Sums of squares for a spin-½ chain with XXZ, XZZ, ZX and X terms

Each site n ∈ ℤ has a spin ½, with Pauli matrices Xₙ, Yₙ, Zₙ, and

H = Σₙ [−XₙXₙ₊₁Zₙ₊₂ − 0.5 (XₙZₙ₊₁Zₙ₊₂ + Xₙ) + 1.5 ZₙXₙ₊₁].

Bound the ground-state energy per site, e, by writing H as a constant plus squares.

Bounds are rounded outwards (lower ones down, upper ones up). Gaps come from the printed numbers.

Term by term, e ≥ −3.5. Anticommuting terms do better, with a term shared among its translates where that helps: (−0.5X₁Z₂Z₃ + 1.5Z₂X₃ − 0.5X₂)² = 2.75 and (−(1/3)X₁X₂Z₃ − (1/3)X₂X₃Z₄ − (1/3)X₃X₄Z₅)² = 1/3, so e ≥ −√2.75 − √(1/3) ≥ −2.236.

A square A†A has a nonnegative mean, and a Pauli string's lies in [−1, 1]. Write ≃ for equality once summed over translates.
A = 7 − 2X₂ + 4Z₁X₂ + 5Z₂X₃ has A†A = 94 − 16Z₁ − 28X₂ + 56Z₁X₂ + 70Z₂X₃ ≃ 94 − 28X₁ − 16Z₁ + 126Z₁X₂.
B = 6 − 2iY₂ − 5X₁X₂Z₃ − 3X₃X₄Z₅ − 3X₃Z₄Z₅ has B†B = 83 − 60X₁X₂Z₃ − 20X₁Z₂Z₃ − 36X₃X₄Z₅ − 36X₃Z₄Z₅ ≃ 83 − 96X₁X₂Z₃ − 56X₁Z₂Z₃.
C = 6 − 3X₁ + 2Z₂ + 4Z₁X₂ − 2X₁X₂Z₃ has C†C = 69 − 36X₁ + 24Z₂ − 12X₁Z₂ + 48Z₁X₂ + 12X₂Z₃ − 24X₁X₂Z₃ ≃ 69 − 36X₁ + 24Z₁ + 48Z₁X₂ − 24X₁X₂Z₃.
The summand of H is then ≃ 0.0095 A†A + 0.0088 B†B + 0.0063 C†C − 2.0581 − 0.0072 X₁ + 0.0008 Z₁ + 0.0006 Z₁X₂ − 0.004 X₁X₂Z₃ − 0.0072 X₁Z₂Z₃, so e ≥ −2.0779, after subtracting the sizes of the leftover strings.

Matrix-product states of bond dimension χ give e ≤ −1.434 (χ = 2), −1.509 (χ = 4), −1.523 (χ = 8) and −1.526 (χ = 16 to 32). From its unrounded means, the best has ⟨A†A⟩ = 15.8, ⟨B†B⟩ = 27 and ⟨C†C⟩ = 23.7. With their weights these contribute 0.150 + 0.238 + 0.149 = 0.537 to its excess of about 0.552 over −2.0779, and the leftover strings the rest. The best product state found has −1.247, which puts the correlation energy at about 0.279. Gaps to −1.526 below are fractions of that.

A semidefinite program finds the best squares built from all strings, of limited length, in a window of sites, with leftover terms of H bounded by their size:

most factors | most sites spanned | window | strings | e ≥ | gap | time
1 | 1 | 4 | 13 | −3.063 | 551% | 0.01 s
1 | 1 | 12 | 37 | −3.062 | 551% | 0.02 s
2 | 2 | 4 | 40 | −1.869 | 123% | 0.02 s
2 | 2 | 10 | 112 | −1.805 | 100% | 0.3 s
2 | 3 | 6 | 100 | −1.707 | 65% | 0.2 s
3 | 3 | 4 | 112 | −1.799 | 98% | 0.1 s
3 | 3 | 6 | 208 | −1.614 | 32% | 3 s
2 | 3 | 10 | 184 | −1.689 | 58% | 2 s

So −1.614 ≤ e ≤ −1.526. The lower bound comes from the row (3, 3, 6), by a separate certificate that is not printed. The row (2, 3, 6) falls from −1.707 to −1.725 when the squares may not use Xₙ anywhere, −1.725 without XₙZₙ₊₁, −1.722 without Zₙ, −1.720 without Yₙ, −1.716 without YₙZₙ₊₁, −1.714 without XₙYₙ₊₁, −1.714 without XₙXₙ₊₁ and −1.713 without YₙYₙ₊₁. Other strings, which it uses no more than these, were not tested.

uncertified mean | best row's optimum | trial state
XₙXₙ₊₁Zₙ₊₂ | 0.454 | 0.402
XₙZₙ₊₁Zₙ₊₂ | 0.345 | 0.310
ZₙXₙ₊₁ | −0.610 | −0.592
Xₙ | 0.143 | 0.162
Zₙ | −0.032 | −0.060